O(3) quantum rotors on the zigzag chain

Each site of the infinite zigzag chain (short bonds join i to i + 1, and long bonds i to i + 2) has a unit vector n with 3 components, whose squared angular momentum L² has levels l(l + 1). A site has 2 short bonds and 2 long bonds.
H = ½ Σ L_i² − 10 Σ_short n_i·n_j − (5/2) Σ_long n_i·n_j.
Bound the ground-state energy per site, e.

Bounds are rounded outwards (lower ones down, upper ones up). Gaps come from the printed bounds.

Write the coupling as −(25/2)n·γn, where the matrix γ has 0.4 on short bonds and 0.1 on long bonds. Then −1 ≤ γ ≤ 1, and dropping L² gives e ≥ −25/2. Next give each bond the share |γ_ij| of its ends' kinetic energy. Its ground state is rotation invariant, and there it is |γ_ij| times the pendulum L² − 25 cos θ, with cos θ = n_i·n_j, which is tridiagonal on the zonal harmonics C_l, since cos θ C_l = ((l + 1)C_(l+1) + l C_(l−1))/(2l + 1). Its off-diagonal entries are negative, so putting any positive numbers in place of the C_l bounds it by the least ratio of a row's value to its C_l. Successive ratios C_l/C_(l−1) = 0.738, 0.549, 0.414, 0.318, 0.252, 0.246, 1, 1, … give at least −18.46. The shares add up to ½ per site, so e ≥ −9.230.

Completing a square gives L_i² ≥ div F_i − F_i² for any tangent field F_i. For a matrix B = b(γ), let F_i be the part of (Bn)_i tangent to the sphere, and s = n_i·(Bn)_i. Then L_i² ≥ 2(B_ii − s) + s² − (Bn)_i², and s² − 2s ≥ −1. What is left of H is a quadratic form in unit vectors, which its extreme eigenvalue bounds, so
e ≥ tr b − 1/2 − ½ max(b² + 25γ),
with the trace taken per site and the maximum over −1 ≤ γ ≤ 1. Closed walks, with steps u = 0.4 and v = 0.1, give tr γ² = 2u² + 2v² = 0.34, tr γ³ = 6u²v = 0.096, tr γ⁴ = 6u⁴ + 24u²v² + 6v⁴ = 0.1926, tr γ⁵ = 40u⁴v + 60u²v³ = 0.112 and tr γ⁶ = 20u⁶ + 210u⁴v² + 180u²v⁴ + 20v⁶ = 0.13858, while tr γ = 0.
b = 3.81 − 3.28γ has tr b = 3.81 and b² + 25γ = 14.5161 + 0.0064γ + 10.7584γ² ≤ 25.281, so e ≥ −9.331.
b = 4.89 − 3.15γ − 1.45γ² has tr b = 4.397 and b² + 25γ = 23.9121 − 5.807γ − 4.2585γ² + 9.135γ³ + 2.1025γ⁴ ≤ 25.085, so e ≥ −8.646.
b = 4.99 − 2.68γ − 1.34γ² − 0.74γ³ has tr b = 4.46336 and b² + 25γ = 24.9001 − 1.7464γ − 6.1908γ² − 0.2028γ³ + 5.762γ⁴ + 1.9832γ⁵ + 0.5476γ⁶ ≤ 25.053, so e ≥ −8.564.
The spherical model's b = √(25 − 25γ) has tr b ≥ 4.6212 by Gauss quadrature, so e ≥ −8.379, which is the spin-wave energy less 1/2.

From above, independent rotors with |ψ|² = exp(κ cos θ) have ⟨cos θ⟩ = m(κ) = coth κ − 1/κ and energy ¼κm − (25/2)m². At κ = 9.5, m = 0.8947 and e ≤ −7.881. If |ψ|² is the distribution of the directions of correlated Gaussian vectors, the bound is only −6.757.

The table collects the lower bounds, by the degree of b. Gaps to −7.881 are relative to the best trial state's zero-point energy, −7.881 + 25/2 = 4.619.
method | e ≥ | gap | seconds
single bonds | −9.230 | 29% | –
degree 1 | −9.331 | 31% | 0.007
degree 2 | −8.646 | 17% | 0.009
degree 3 | −8.564 | 15% | 0.01
degree 5 | −8.450 | 12% | 0.02
degree 8 | −8.405 | 11% | 0.1
square root | −8.379 | 11% | 0.1
So −8.379 ≤ e ≤ −7.881. Second-order perturbation theory gives −(100 + 25/4)/6 ≈ −17.708, below the proved floor. Spin waves give −25/2 + 4.621 ≈ −7.88.

With N components, the coupling scaled as N(N − 1), and the better lower bound's gap relative to the size of the upper bound:
N | factor | e ≥ (bonds) | e ≥ (square root) | e ≤ | state | gap
2 | 1/3 | −3.180 | −2.958 | −2.784 | product | 6.3%
5 | 10/3 | −30.03 | −26.80 | −25.17 | product | 6.5%
9 | 12 | −106.49 | −93.97 | −88.27 | product | 6.5%
16 | 40 | −352.25 | −308.92 | −298.29 | Gaussian | 3.6%
32 | 496/3 | −1449.80 | −1265.77 | −1243.94 | Gaussian | 1.8%